Entropy of a four-state model with exclusions up to second neighbours on the square lattice

Each site of the infinite square lattice is in one of the states a, b, c, d. Nearest neighbours may not form the pairs cc, cd or dd, and diagonal neighbours may not form the pairs aa, ad, bb, cc or dd, in either order. All allowed configurations have weight 1. Bound κ = lim Z^(1/N), where Z sums these weights on a rectangle of N sites with free boundaries. The entropy per site is ln κ.

Bounds are rounded outwards (lower ones down, upper ones up), and the gaps between them come from the printed numbers.

Let λₙ and μₙ be the growth factors of Z per row on an open strip and on a cylinder, with rows of n sites. Building Z column by column instead uses a matrix S that is symmetric, because the weights are mirror symmetric. Rayleigh's principle for S, with half of a strip as trial vector, gives κ^(n−m) ≥ λₙ/λₘ for odd m < n, and tr Sⁿ gives κⁿ ≤ μₙ for even n (Calkin–Wilf).

Each growth factor is the top eigenvalue of a transfer matrix T. Rows equivalent under spatial symmetry form one class, as do those joined by a slash, which continue alike. Entry (i, j) sums the weights of all rows of class j that can follow one of class i. Rows that are forbidden, or that nothing can follow, are left out.

Strip of 1, on a/b, c/d: T = [2 2; 2 0], so λ₁ = 1 + √5 ≈ 3.2361.
Strip of 2, on aa, ab, ac, ad, bb, bc, bd: T = [0 0 0 0 1 2 0; 0 1 1 0 0 1 1; 0 1 0 0 1 0 1; 0 0 0 0 1 1 0; 1 0 2 2 0 0 0; 1 1 0 1 0 0 0; 0 1 1 0 0 0 0] maps (32, 38, 33, 23, 45, 29, 22) to (103, 122, 105, 74, 144, 93, 71), so 105/33 ≤ λ₂ ≤ 71/22. Numerically, λ₂ ≈ 3.2057. Closing it changes nothing, so μ₂ = λ₂.
Cylinder of 3, on aaa, aac, aad, bbb, bbc: T = [0 0 0 1 3; 0 0 0 1 0; 0 0 0 1 2; 1 3 3 0 0; 1 0 2 0 0] has the characteristic factor x⁴ − 14x² + 22, so μ₃ ≈ 3.4923.
Cylinder of 4, on aaaa, aaab/abad, aaac, aaad, abab, abac, abbb/bbbd, abcb, abdb, acac, acad, adad, bbbb, bbbc, bcbc, bcbd, bdbd: T = [0 0 0 0 0 0 0 0 0 0 0 0 1 4 2 0 0; 0 0 0 0 0 0 0 0 0 0 0 0 0 0 1 0 0; 0 0 0 0 0 0 0 0 0 0 0 0 1 1 0 0 0; 0 0 0 0 0 0 0 0 0 0 0 0 1 3 1 0 0; 0 0 0 0 1 2 0 2 2 1 0 0 0 0 1 2 1; 0 0 0 0 1 1 0 0 2 0 0 0 0 0 0 0 1; 0 0 0 0 0 0 0 0 0 1 0 0 0 0 0 0 0; 0 0 0 0 1 0 0 1 1 0 0 0 0 0 0 0 0; 0 0 0 0 1 2 0 1 1 1 0 0 0 0 0 0 0; 0 0 0 0 1 0 4 0 2 0 0 0 1 0 0 0 1; 0 0 0 0 0 0 0 0 0 0 0 0 1 0 0 0 0; 0 0 0 0 0 0 0 0 0 0 0 0 1 2 1 0 0; 1 0 4 4 0 0 0 0 0 2 4 2 0 0 0 0 0; 1 0 1 3 0 0 0 0 0 0 0 1 0 0 0 0 0; 1 4 0 2 1 0 0 0 0 0 0 1 0 0 0 0 0; 0 0 0 0 1 0 0 0 0 0 0 0 0 0 0 0 0; 0 0 0 0 1 2 0 0 0 1 0 0 0 0 0 0 0] maps (37, 5, 14, 27, 48, 26, 6, 15, 30, 35, 10, 23, 59, 26, 30, 8, 22) to (223, 30, 85, 167, 293, 156, 35, 93, 180, 213, 59, 141, 357, 155, 182, 48, 135), so 35/6 ≤ μ₄ ≤ 93/15. Numerically, μ₄ ≈ 6.0624.

Each eigenvalue lies between a Rayleigh quotient and the largest ratio (Tv)ᵢ/vᵢ of a positive vector (Collatz–Wielandt), and what follows uses those enclosures unrounded, or the exact values. The table takes the best m, and gives the least gap so far in ln κ over the entropy, Δ ≈ 0.431 per site. The time at n = 5 includes finding μ₅.
n | m | κ ≥ | κ ≤ | gap/Δ | time
2 | 1 | 0.9906 | 1.7905 | 137% | <0.01 s
3 | 1 | 1.2212 | – | 89% | <0.01 s
4 | 3 | 1.4136 | 1.5692 | 24% | <0.01 s
5 | 3 | 1.5159 | – | 8.0% | 0.02 s
6 | 3 | 1.4807 | 1.5435 | 4.2% | 0.06 s
7 | 5 | 1.5374 | – | 0.92% | 0.08 s
8 | 3 | 1.50199 | 1.53993 | 0.38% | 2 s
9 | 7 | 1.53914 | – | 0.12% | 3 s

Parity matters here: λ₅/λ₄ = 1.626 exceeds κ and μ₃^(1/3) = 1.517 is below κ.

Altogether 1.53914 ≤ κ ≤ 1.53993, so 0.43122 ≤ ln κ ≤ 0.43174. With activities exp(∓0.1) for state a, μ₈ gives κ ≤ 1.48392 and κ ≤ 1.59890. By convexity, with κ ≥ 1.53914, its share ρ of the sites obeys 0.365 ≤ ρ ≤ 0.381.